A one-dimensional cluster ABCD with contact forces

The real line holds one particle A of mass 1, one particle B of mass 1, one particle C of mass 2 and one particle D of mass 4. H = Σpᵢ²/2mᵢ + Σgᵢⱼδ(xᵢ − xⱼ) over six pairs (ħ = 1), where g(AB) = −3, g(AC) = −2, g(AD) = −3, g(BC) = −1, g(BD) = −2 and g(CD) = 1. Is ABCD stable, and where is the bottom E of its spectrum?

Decimal bounds, including those on the margin of stability, are rounded outwards (lower ones down, upper ones up). Percentages come from the printed bounds.

A pair of reduced mass μ has the cusp exp(−κ|x|), with κ = −μg: κ(AB) = 3 × 1/2 = 3/2, κ(AC) = 2 × 2/3 = 4/3, κ(AD) = 3 × 4/5 = 12/5, κ(BC) = 1 × 2/3 = 2/3, κ(BD) = 2 × 4/5 = 8/5 and κ(CD) = −1 × 4/3 = −4/3. So AB is bound at −½ × 3/2 × 3 = −9/4, AC is bound at −½ × 4/3 × 2 = −4/3, AD is bound at −½ × 12/5 × 3 = −18/5, BC is bound at −½ × 2/3 × 1 = −1/3 and BD is bound at −½ × 8/5 × 2 = −8/5.

Hall–Post: the internal kinetic energy is the sum of the pairs' relative ones with weights (mᵢ + mⱼ)/8, and each weight divides that pair's energy. Dropping the CD repulsion leaves E ≥ −(9/4)/(1/4) − (4/3)/(3/8) − (18/5)/(5/8) − (1/3)/(3/8) − (8/5)/(5/8) = −4897/225 ≥ −21.7645.

Barta: E is at least the least Hψ/ψ of any positive ψ. The product ψ of the six cusps cancels every δ, and decays in each gap at the rate a = Σκ of the pairs spanning it. With vᵢ = −∂ᵢ ln ψ/mᵢ, the twelve orderings up to reflection have
ordering | a | v | Hψ/ψ = −Σ½mv² | probability, rounded to sum to 1
ABCD | 157/30, 6, 8/3 | −157/30, −23/30, 5/3, 2/3 | −15889/900 | 0.0149
ABDC | 157/30, 6, 2/3 | −157/30, −23/30, 4/3, 1/3 | −15889/900 | 0.0597
ACBD | 157/30, 97/30, 8/3 | −157/30, 1, 17/30, 2/3 | −4723/300 | 0.0277
ACDB | 157/30, 97/30, 113/30 | −157/30, 1, −2/15, 113/30 | −6547/300 | 0.0196
ADBC | 157/30, 31/10, 2/3 | −157/30, 8/15, 73/30, 1/3 | −15601/900 | 0.1156
ADCB | 157/30, 31/10, 113/30 | −157/30, 8/15, −1/3, 113/30 | −19321/900 | 0.0205
BACD | 113/30, 6, 8/3 | −113/30, −67/30, 5/3, 2/3 | −11929/900 | 0.0207
BADC | 113/30, 6, 2/3 | −113/30, −67/30, 4/3, 1/3 | −11929/900 | 0.0830
BCAD | 113/30, 31/10, 8/3 | −113/30, 1/3, 13/30, 2/3 | −7369/900 | 0.0401
BDAC | 113/30, 97/30, 2/3 | −113/30, 2/15, 77/30, 1/3 | −9481/900 | 0.1539
CABD | 2/3, 97/30, 8/3 | −1/3, −77/30, 17/30, 2/3 | −4009/900 | 0.2175
CBAD | 2/3, 31/10, 8/3 | −1/3, −73/30, 13/30, 2/3 | −3649/900 | 0.2268
The least value, in ACDB, proves E ≥ −6547/300 ≥ −21.8234. The probabilities go as 1/Πa, and averaging with their unrounded values gives E ≤ −9.8371.

The v need not be a gradient. Squaring ∂ᵢ + mᵢvᵢ proves E ≥ −max Σ½mv² whenever the separation speeds of two neighbours, before and after their exchange, add up to at least −2g: 6 for AB, 4 for AC, 6 for AD, 2 for BC, 4 for BD and −2 for CD. The optimum rounds to this, with v reversed and negated in mirror images.
ordering | v | Σ½mv²
ABCD | −4.31, −0.49, 1.68, 0.36 | 12.4897
ABDC | −4.46, −0.58, 1.06, 0.38 | 12.5056
ACBD | −4.53, 0.16, −0.01, 1.06 | 12.5333
ACDB | −3.92, 0.99, −0.19, 2.74 | 12.4893
ADBC | −4.18, −0.07, 2.29, 1.07 | 12.51295
ADCB | −3.96, 0.46, −0.36, 2.86 | 12.4834
BACD | −3.86, −1.68, 1.79, 0.48 | 12.5259
BADC | −3.94, −1.82, 1.19, 0.5 | 12.5002
BCAD | −4.01, −0.71, −0.18, 1.4 | 12.48035
BDAC | −3.58, −0.51, 2.48, 1.57 | 12.4685
CABD | −2, −2.69, 0.6, 1.53 | 12.47985
CBAD | −1.66, −2.96, −0.25, 1.64 | 12.54685
In BDAC, for instance, BD has 3.07 + 0.93 = 4 with DBAC, DA has 2.99 + 3.01 = 6 with BADC and AC has −0.91 + 4.91 = 4 with BDCA. Hence E ≥ −12.54685.

For an upper bound, let the rate in a gap depend freely on the two groups that it separates: a = 4.6 for A–BCD, 3.7 for B–ACD, 2 for C–ABD, 4.4 for D–ABC, 5.8 for AB–CD, 4.6 for AC–BD and 4.3 for AD–BC.
ordering | probability | v | Σ½mv² | contacts Σga
ABCD | 0.0390 | −4.6, −1.2, 0.7, 1.1 | 14.21 | −13.8 − 5.8 + 4.4 = −15.2
ABDC | 0.0858 | −4.6, −1.2, 0.95, 1 | 14.11 | −13.8 − 11.6 + 2 = −23.4
ACBD | 0.0492 | −4.6, 0, 0.2, 1.1 | 13.02 | −9.2 − 4.6 − 8.8 = −22.6
ACDB | 0.0585 | −4.6, 0, 0.225, 3.7 | 17.53 | −9.2 + 4.6 − 7.4 = −12
ADBC | 0.1157 | −4.6, 0.075, 2.3, 1 | 14.24 | −13.8 − 8.6 − 2 = −24.4
ADCB | 0.0626 | −4.6, 0.075, 0.3, 3.7 | 17.53 | −13.8 + 4.3 − 3.7 = −13.2
BACD | 0.0485 | −3.7, −2.1, 0.7, 1.1 | 11.96 | −11.1 − 11.6 + 4.4 = −18.3
BADC | 0.1067 | −3.7, −2.1, 0.95, 1 | 11.86 | −11.1 − 17.4 + 2 = −26.5
BCAD | 0.0654 | −3.7, −0.3, −0.1, 1.1 | 9.360 | −3.7 − 8.6 − 13.2 = −25.5
BDAC | 0.1345 | −3.7, −0.225, 2.6, 1 | 11.33 | −7.4 − 13.8 − 4 = −25.2
CABD | 0.1131 | −1, −2.6, 0.2, 1.1 | 6.820 | −4 − 13.8 − 8.8 = −26.6
CBAD | 0.1210 | −1, −2.3, −0.1, 1.1 | 6.070 | −2 − 12.9 − 13.2 = −28.1
The unrounded entries give E ≤ −11.5846, and sums of 3, 8 and 24 such functions give −11.7367, −11.8251 and −11.8727 (1.3 s).

Against E ≤ −11.8727, relative gaps are 83% for Hall–Post, 84% for Barta and 5.3% for the unrounded v, whose bound is −12.4998 (30 ms). Dropping the CD repulsion lowers that to −13.663. Uncertified, the optimum's multipliers (and the trial state) give probability 0.117 (0.135) to BDAC, 0.114 (0.118) to ADBC and 0.114 (0.112) to BADC, the trial state's three likeliest orderings, while ⟨δ⟩ is 2.27 (2.22) for AB, 1.94 (1.66) for AC, 2.95 (2.88) for AD, 1.49 (1.42) for BC, 2.36 (2.42) for BD and 0.75 (1.15) for CD.

The same bound on the fragments gives thresholds of at least −9.9487 for C + ABD, at least −5.1588 for B + ACD, at least −4.9743 for D + ABC, −59/15 for AD + BC, −44/15 for AC + BD, −9/4 for AB + CD and at least −1.9711 for A + BCD. So ABCD is stable, by at least 1.9240, or about 16% of |E|.